Certifying the spin gap of an acyclic C₁₂H₁₄ non-Kekulé diradical in the Hubbard model

The molecule is C₁₂H₁₄, with the SMILES [CH2]C(=C)C=CC(=CC=C)C([CH2])=C. Its 12 carbons, numbered in that order, have one π orbital each, and the 11 bonds are 1–2–3, 4–5–6–7–8–9, 10–11, 2–4, 6–10 and 10–12. The Hamiltonian is H = −t Σ hᵢⱼ + U Σ nᵢ↑nᵢ↓, where hᵢⱼ = Σσ (c†ᵢσ cⱼσ + h.c.) hops along a bond. Here t = 1 and U = 6, so energies are in units of t.

For 12 π electrons in this finite lattice model, E(S) is the lowest energy with total spin S. Which spin lies lowest, and by how much?

Bounds are rounded outwards (lower ones down, upper ones up). Gaps and ratios come from the rounded numbers.

The Hückel levels are ±2.158, ±1.792, ±1.414, ±1, ±0.366 and 0 (twice), so 12 free electrons leave an open shell, with two in the two orbitals at 0. That level is spanned by |1⟩ − |3⟩ and |11⟩ − |12⟩, which share no atom. Atoms 1, 3, 4, 6, 8, 11 and 12 form one sublattice, against five in the other, so Lieb's theorem gives S = 1, but not the size of the gap. The table has the first four of the seven possible spins.

S | multiplets | free electrons | E(S) ≤ (Lanczos vector)
0 | 226,512 | −13.46 | −4.5052
1 | 382,239 | −13.46 | −4.5235
2 | 196,625 | −12.73 | −4.3011
3 | 44,044 | −10.73 | −3.6144

The trial states suggest Δ = E(0) − E(1) ≈ 0.0183, but a positive lower bound on Δ needs a lower bound on E(0) above −4.5235. We minimize ⟨H⟩ over moments for which ⟨A†B⟩ is a positive semidefinite matrix, and verify the dual solution in interval arithmetic. The sector enters as ⟨A†Z⟩ = 0 for Z = Σnᵢ − 12 and the total Sᶻ − S and S⁺, which annihilate a multiplet's top state. Moments are averaged over particle–hole conjugation and the four permutations of the atoms that preserve H. Rung 0 draws A and B from 1, cᵢσ, nᵢ, nᵢ↑nᵢ↓, cᵢ↑cᵢ↓ and the spins Sᵢ, and each later rung adds a family, all together with adjoints, spin-rotated images and i ↔ j.

rung | added | moments | seconds | E(0) ≥ | E(1) ≥ | Δ ≥ | Δ ≤
0 | – | 223 and 394 | 0.4 | −13.4591 | −13.4591 | −8.9356 | 8.9539
1 | nᵢ↓cᵢ↑ on the 12 atoms | 290 and 533 | 0.5 | −5.7459 | −5.5230 | −1.2224 | 1.0178
2 | Sᶻᵢcⱼ↑ + S⁻ᵢcⱼ↓ on the 11 bonds | 503 and 990 | 1.6 | −5.0011 | −4.9113 | −0.4776 | 0.4061
3 | Sᶻᵢcₖ↑ + S⁻ᵢcₖ↓ on the 13 pairs i, k two bonds apart | 902 and 1830 | 6.8 | −4.7037 | −4.6973 | −0.1802 | 0.1921
4 | S⁺ᵢcⱼ↓ on the 11 bonds | 938 and 2773 | 22 | −4.7037 | −4.6871 | −0.1802 | 0.1819
5 | nᵢcⱼ↑ on the 11 bonds | 1369 and 3907 | 61 | −4.6946 | −4.6788 | −0.1711 | 0.1736
6 | c†ᵢσ cⱼσ′ and cᵢσ cⱼσ′ on the 11 bonds | 1596 and 4415 | 71 | −4.6911 | −4.6754 | −0.1676 | 0.1702

No rung proves Δ > 0: the last leaves 0.1859 between the bounds on E(0), which is 10 times the expected gap. The differences of each rung's two lower bounds, −0.2229, −0.0898, −0.0064, −0.0166, −0.0158 and −0.0157 from rung 1 on, are only estimates, and rungs 1, 2, 3, 4, 5 and 6 have the sign opposite to the trial states'.

Fixing Sᶻ = 0 alone could never prove this order, since the triplet has such a component too. At rung 3 the bound with no condition on the spin is −4.7141, against −4.7037 for S = 0.

Some uncertified moments at rung 6, beside the symmetry-averaged trial states', are:

moment | S = 0, optimum | S = 0, trial | S = 1, optimum | S = 1, trial
⟨Sᶻ₁⟩ | 0.000 | 0.000 | 0.289 | 0.328
⟨Sᶻ₂⟩ | 0.000 | 0.000 | −0.107 | −0.146
⟨Sᶻ₄⟩ | 0.000 | 0.000 | 0.085 | 0.126
⟨Sᶻ₅⟩ | 0.000 | 0.000 | −0.057 | −0.107
⟨Sᶻ₆⟩ | 0.000 | 0.000 | 0.054 | 0.108
⟨Sᶻ₇⟩ | 0.000 | 0.000 | −0.025 | −0.110
⟨Sᶻ₈⟩ | 0.000 | 0.000 | 0.013 | 0.055
⟨Sᶻ₉⟩ | 0.000 | 0.000 | 0.006 | −0.083
⟨h₁₂⟩ | 0.762 | 0.788 | 0.759 | 0.784
⟨h₂₄⟩ | 0.640 | 0.523 | 0.639 | 0.551
⟨h₄₅⟩ | 0.954 | 0.968 | 0.946 | 0.945
⟨h₅₆⟩ | 0.688 | 0.568 | 0.687 | 0.600
⟨h₆₇⟩ | 0.861 | 0.907 | 0.863 | 0.871
⟨h₆,₁₀⟩ | 0.586 | 0.493 | 0.574 | 0.523
⟨h₇₈⟩ | 0.730 | 0.596 | 0.731 | 0.612
⟨h₈₉⟩ | 0.927 | 1.008 | 0.926 | 0.996
electrons per orbital at −1.000 | 1.539 | 1.506 | 1.532 | 1.505
electrons per orbital at −0.366 | 1.318 | 1.339 | 1.315 | 1.316
electrons per orbital at 0.000 | 1.000 | 1.000 | 1.000 | 1.000
electrons per orbital at 0.366 | 0.682 | 0.662 | 0.685 | 0.684

For other values of U the first rungs give these lower bounds on Δ.

U | E(1) ≤ | E(0) ≤ | difference | rung 1 | rung 2 | rung 3
1 | −10.957 | −10.954 | 0.003 | −0.326 | −0.124 | −0.040
2 | −8.937 | −8.928 | 0.009 | −0.689 | −0.276 | −0.106
4 | −6.149 | −6.131 | 0.018 | −1.134 | −0.457 | −0.188
8 | −3.531 | −3.515 | 0.016 | −1.162 | −0.440 | −0.150
16 | −1.842 | −1.832 | 0.010 | −0.779 | −0.271 | −0.067